Stability against breakup of charges (−1, −2, −3, +6) of masses (5, 5, 5, 1) in a plane

Four point charges move in a continuous plane, with H = Σ pᵢ²/2mᵢ + Σᵢ<ⱼ qᵢqⱼ/rᵢⱼ and ħ = 1. Particles 1 to 4 have charges −1, −2, −3, +6 and masses 5, 5, 5, 1. E is the bottom of the spectrum, at zero total momentum. Labels such as 14 name groups of particles. Is there a bound state, and by how much?

All bounds are rounded outwards (lower ones down, upper ones up). Percentages come from the printed numbers and, except the first trial function's, are rounded down.

By the HVZ theorem the continuum starts at the lowest breakup into two fragments. A trial energy proves binding only against lower bounds on those. A fragment with no attraction counts as 0, and a pair with attraction −g/r and ν = 1/mᵢ + 1/mⱼ has −2g²/ν. Triples are bounded below by a verified local energy (Barta) or by their pairs. Upper bounds come from Gaussians or from their own breakups. Rounded outwards:
14: g = 6, ν = 1.2, energy −60
24: g = 12, ν = 1.2, energy −240
34: g = 18, ν = 1.2, energy −540
124: [−298.27, −297.04], at least 23% below its pair 24
134: [−582.81, −578.92], at least 7.2% below its pair 34
234: [−691.49, −687.03], at least 27% below its pair 34

The breakups are:
fragments | their charges | energy
234 + 1 | +1, −1 | [−691.49, −687.03]
134 + 2 | +2, −2 | [−582.81, −578.92]
12 + 34 | −3, +3 | −540
124 + 3 | +3, −3 | [−298.27, −297.04]
13 + 24 | −4, +4 | −240
14 + 23 | +5, −5 | −60
123 + 4 | −6, +6 | 0
The lowest is 234 + 1. If the lowest breakup has oppositely charged fragments, their 1/r tail binds them. Here every breakup is of that type. So the system is bound whatever a trial function gives.

A first trial function is exp(−Σ aᵢⱼrᵢⱼ²), with a₁₄ = 1.3, a₂₄ = 57, a₃₄ = 340 and the rest zero. Its kinetic energy is Σaν ≈ (1.3 × 1.2 + 57 × 1.2 + 340 × 1.2) ≈ 478. Each ⟨1/r⟩ is √(2π/Ω), where Ω is the pair's resistance in a network of conductances aᵢⱼ: Ω₁₂ = 0.7868, Ω₁₃ = 0.7722, Ω₁₄ = 0.7692, Ω₂₃ = 0.02049, Ω₂₄ = 0.01754, Ω₃₄ = 0.002941. The potential energy is 2 × 2.826 + 3 × 2.852 − 6 × 2.858 + 6 × 17.51 − 12 × 18.93 − 18 × 46.22 ≈ −957. The total, about −479, is 31% short of −691.49.

Sums of such Gaussians, with every aᵢⱼ locally optimized as a random search adds terms, under a growing cap on their widths, give in ball arithmetic the upper bounds U. Margins are relative, and rounded down.
Gaussians | U | margin below −691.49 | below −687.03 (no proof) | seconds
1 | −530 | −23.4% | −22.9% | 0.03
3 | −649 | −6.15% | −5.54% | 0.1
8 | −686 | −0.794% | −0.150% | 0.3
20 | −693.95 | 0.355% | 1.00% | 1.1
60 | −696.08 | 0.663% | 1.31% | 3.0
200 | −696.31 | 0.697% | 1.35% | 13

U first passes −691.49 with 20 Gaussians. The system is bound, by at least 4.82. A separate splitting of H into triples gives E ≥ −721.9, so the binding energy is at most 34.9.

In the last trial state (⟨1/r⟩ is rounded so as to raise the energy, and ⟨r⟩ is uncertified):
pairs | qᵢqⱼ | ⟨1/r⟩ | ⟨r⟩ | ⟨r⟩ of the pair alone
12 | +2 | 13.069 | 0.131 | –
13 | +3 | 14.231 | 0.126 | –
14 | −6 | 15.356 | 0.127 | 0.100
23 | +6 | 30.505 | 0.0505 | –
24 | −12 | 39.372 | 0.0487 | 0.0500
34 | −18 | 59.993 | 0.0330 | 0.0333